Rydberg blockade on a 29-site patch of the kagome lattice, at detuning Δ = 1

29 atoms sit on a triangular grid of spacing 1 (dots are empty):
 .   .   1   2   3   4   .
   .   .   5   .   6   .
 7   8   9  10  11  12  13
   .  14   .  15   .  16
17  18  19  20  21  22  23
   .   .  24   .  25   .
 .   .  26  27  28  29   .
A radius of 2.3 blockades 137 pairs. No such pair may be doubly excited. In units of half the Rabi frequency, H = −Σ σˣᵢ − Δk on the allowed configurations, where k counts excited atoms and Δ = 1. Bound the lowest energy E₀.

Bounds, including those on Hψ/ψ, ⟨k⟩ and the cliques' levels, are rounded outwards (lower ones down, upper ones up). Widths come from the printed bounds.

Keeping the blockade only inside the cliques {1}, {2,3,4,6,11}, {5,9,10,14,15}, {7,8,17}, {12,13,16,22,23}, {18,19,20,24,26}, {21,25,27,28,29} enlarges the space, which can only lower the energy. Each clique is then a superatom whose drive grows as √size, with lowest level −(1 + √(1 + 4×5))/2 > −2.792, −(1 + √(1 + 4×3))/2 > −2.303 and −(1 + √(1 + 4×1))/2 > −1.619, so E₀ ≥ −5×2.792 − 2.303 − 1.619 = −17.882.

Off-diagonal elements are ≤ 0, so E₀ ≥ min Hψ/ψ for any ψ > 0 (Barta). The N(k) configurations with k excitations leave at most F(k) atoms free to be excited. Take ψ = 0.57ᵏ. Then Hψ/ψ (last column) is lowest for an excited set that leaves the most free:
k | N | such a set | its free atoms | F | −k/0.57 − k − 0.57F ≥
0 | 1 | {} | {1…29} | 29 | −16.53
1 | 29 | {7} | {1…6,10,11,12,13,15,16,19…29} | 23 | −15.87
2 | 269 | {1,7} | {4,6,11,12,13,15,16,19…29} | 18 | −15.77
3 | 978 | {1,4,7} | {15,16,19…29} | 13 | −15.68
4 | 1349 | {1,4,16,29} | {7,14,17,18,19,20,24,26} | 8 | −15.58
5 | 597 | {1,4,7,16,29} | {19,20,24,26} | 4 | −16.06
6 | 51 | {1,4,7,15,23,26} | {} | 0 | −16.53
So this ψ gives E₀ ≥ −16.53. From above, ψ = 0.55ᵏ weights the rows by N×0.3025ᵏ ≈ 1, 8.77, 24.6, 27.1, 11.3, 1.51, 0.0391. The unrounded weights give ⟨k⟩ ≥ 2.5865, so E₀ ≤ −(1 + 2/0.55)⟨k⟩ ≤ −11.99.

Now let ψ be any function of k. Barta gives E₀ ≥ −15.77 if every ratio r(k) = ψ(k+1)/ψ(k) has F(k)r(k) ≤ 15.77 − k − k/r(k−1). Rounding each down:
  r(0) = 15.77/29 → 0.5437
  r(1) = (15.77 − 1 − 1/0.5437)/23 → 0.5622
  r(2) = (15.77 − 2 − 2/0.5622)/18 → 0.5673
  r(3) = (15.77 − 3 − 3/0.5673)/13 → 0.5755
  r(4) = (15.77 − 4 − 4/0.5755)/8 → 0.6024
  r(5) = (15.77 − 5 − 5/0.6024)/4 → 0.6174
and finally 15.77 − 6 − 6/0.6174 ≈ 0.052 ≥ 0. This is a tridiagonal eigenproblem with squared off-diagonals (k+1)F(k) = 29, 46, 54, 52, 40, 24. Rayleigh's upper bound replaces F(k) by its mean (k+1)N(k+1)/N(k), giving 29, 2²×269/29 ≈ 37.1, 3²×978/269 ≈ 32.7, 4²×1349/978 ≈ 22.1, 5²×597/1349 ≈ 11.1, 6²×51/597 ≈ 3.08.

Barta's and Rayleigh's bounds, each optimized separately, with parameters counted after symmetry and widths relative to the 6.6561 that driving provably gains below −6:
  ψ(k), from the two tridiagonal eigenvalues (6 parameters): [−15.7673, −12.0820], 55%
  a factor per excited atom (16 parameters): [−15.9500, −12.5199], 52%
  × a function of k (21 parameters): [−14.4432, −12.5522], 28%
  × a factor per free atom (37 parameters, 0.2 s): [−13.1587, −12.6420], 7.8%
  × pair factors at distance 2 in the blockade graph (119 parameters, 3 s): [−12.9047, −12.6490], 3.8%
  eigenvector (all 3274 configurations): [−12.6562, −12.6561]

Elsewhere ψ(k) gives [−5.68, −5.07] at Δ = −4, [−12.58, −9.84] at Δ = 0, [−19.66, −15.12] at Δ = 2 and [−121.19, −120.15] at Δ = 20. For large Δ the ends approach −6Δ − 24/Δ and −6Δ − 3.08/Δ.